The transverse-field Ising model on an 11-site fragment of the body-centred cubic lattice, at Γ = 1.5

With Pauli matrices on 11 sites, H = C − Γ Σ Xᵢ and C = Σ J ZᵢZⱼ over 16 bonds:
J = 2 on 2–6, 6–9, 6–10
J = 1 on 1–2, 1–3, 4–9, 7–10, 9–11, 10–11
J = −1 on 2–4, 2–7, 3–5, 3–6, 3–8, 5–9, 8–10
Bound the lowest energy E₀.

Bounds are rounded outwards (lower ones down, upper ones up), and the values g(b) are rounded down before they are summed. Errors come from the printed bounds.

C is least, −13, in 8 configurations, such as {2,3,5,8,9,10} down, which frustrates 2–4, 2–7, 3–6. So −13 − 11×1.5 = −29.5 ≤ E₀ ≤ −16.5, the energy with every X = 1. Give each site half of its bonds' energy, of size at most ½Σ|J|. Xᵢ anticommutes with that, so E₀ ≥ −6×√(1.5² + 1²) − √(1.5² + 2²) − 3×√(1.5² + 2.5²) − √(1.5² + 3.5²) ≥ −25.871. That ignores frustration. Sharing out only 0.75C, and bounding the rest by C's minimum, E₀ ≥ −0.25×13 − 6×√(1.5² + 0.75²) − √(1.5² + 1.5²) − 3×√(1.5² + 1.875²) − √(1.5² + 2.625²) ≥ −25.661.

No off-diagonal element is positive, so E₀ ≥ min Hψ/ψ over configurations, for any ψ > 0 (Barta). Take ψ = r^(C/2) with r = 0.779. If flipping site i raises C by 2bᵢ, then Hψ/ψ = Σ g(bᵢ) with g(b) = −b/2 − 1.5×0.779ᵇ, which is at least −3.762 at b = 7, −2.931 at 5, −2.553 at 4, −2.21 at 3, −1.911 at 2, −1.669 at 1, −1.5 at 0, −1.426 at −1, −1.472 at −2, −1.674 at −3, −2.074 at −4, −2.729 at −5, −5.117 at −7. The worst configuration at each value of C:
C | configurations | down spins of the worst | Hψ/ψ
−13 | 8 | {2,3,5,8,9,10} | 3g(5) + 5g(2) + g(1) + 2g(0) ≥ −23.017
−11 | 12 | {3,5,8,9,10} | 2g(5) + 6g(2) + g(1) + g(0) + g(−1) ≥ −21.923
−9 | 100 | {2,5,8,9,10} | g(7) + 2g(5) + g(2) + g(1) + 5g(0) + g(−2) ≥ −22.176
−7 | 148 | {5,8,9,10} | 2g(5) + g(3) + 3g(2) + 2g(0) + g(−1) + 2g(−2) ≥ −21.175
−5 | 172 | {1,2,3,5,9,10} | 2g(5) + g(3) + 2g(2) + 2g(0) + g(−1) + 3g(−2) ≥ −20.736
−3 | 320 | {2,3,5,6,8,9,10} | g(4) + 4g(2) + 2g(1) + 2g(0) + g(−3) + g(−5) ≥ −20.938
−1 | 264 | {3,5,8,9} | g(5) + 3g(2) + 4g(0) + g(−1) + g(−3) + g(−5) ≥ −20.493
1 | 264 | {1,2,3,5,6,8,9,10} | 4g(2) + 2g(1) + 2g(0) + g(−2) + 2g(−5) ≥ −20.912
3 | 320 | {2,3,4,5,8} | g(3) + 3g(2) + 2g(0) + 2g(−2) + 2g(−3) + g(−5) ≥ −19.964
5 | 172 | {1,2,5,6,8,9,10} | g(2) + 2g(1) + 5g(0) + g(−2) + g(−5) + g(−7) ≥ −22.067
7 | 148 | {2,3,5,8} | 2g(2) + g(1) + 2g(0) + 3g(−2) + g(−3) + 2g(−5) ≥ −20.039
9 | 100 | {3,5,8} | g(2) + 5g(0) + g(−1) + g(−2) + 2g(−5) + g(−7) ≥ −22.884
11 | 12 | {1,2,3,5,8} | 3g(0) + g(−1) + 4g(−2) + g(−3) + 2g(−5) ≥ −18.946
13 | 8 | {5,8} | 2g(0) + g(−1) + 5g(−2) + 3g(−5) ≥ −19.973
So Barta's bound is E₀ ≥ −23.017.

The eigenvector certifies −20.58327 ≤ E₀ ≤ −20.58326. It has mean X ≈ 0.76, and weight ≈ 0.21 on the 8 minima of C. Optimized Barta and Rayleigh bounds, with sizes counted after symmetry, and errors from that upper end relative to the 4.08326 that it gains below −16.5:
  log ψ ∝ C (1 parameter): −22.995 (59%) and −20.316 (6.5%)
  a weight per bond (10 parameters): −22.183 (39%) and −20.402 (4.4%)
  + ZᵢZⱼ at distance 2 (25 parameters, 0.1 s): −21.197 (15%) and −20.553 (0.74%)
  + all ZᵢZⱼ (34 parameters, 0.1 s): −20.998 (10%) and −20.565 (0.45%)
  + any function of each bᵢ (45 parameters, 0.3 s): −20.802 (5.4%) and −20.5749 (0.20%)
Minimizing ⟨H⟩ subject only to ⟨O†O⟩ ≥ 0 needs no enumeration. It gives −21.093 (12%; 110 moments) with O spanned by 1 and single Paulis, −21.093 (12%; 229 moments) with bond ZZ too and −20.626 (1.0%; 1365 moments, 0.9 s) with all bond strings.

The two simple lower bounds at other fields, each retuned, with wC shared out among the sites and the rest bounded by C's minimum:
Γ | w | anticommutation ≥ | r | Barta ≥ | E₀ ≤
0.25 | 0.15 | −15.13 | 0.573 | −14.11 | −13.61
1 | 0.5 | −21.45 | 0.727 | −18.98 | −16.92
3 | 1 | −38.91 | 0.8612 | −36.98 | −35.07
10 | 1 | −112.02 | 0.9519 | −111.33 | −110.62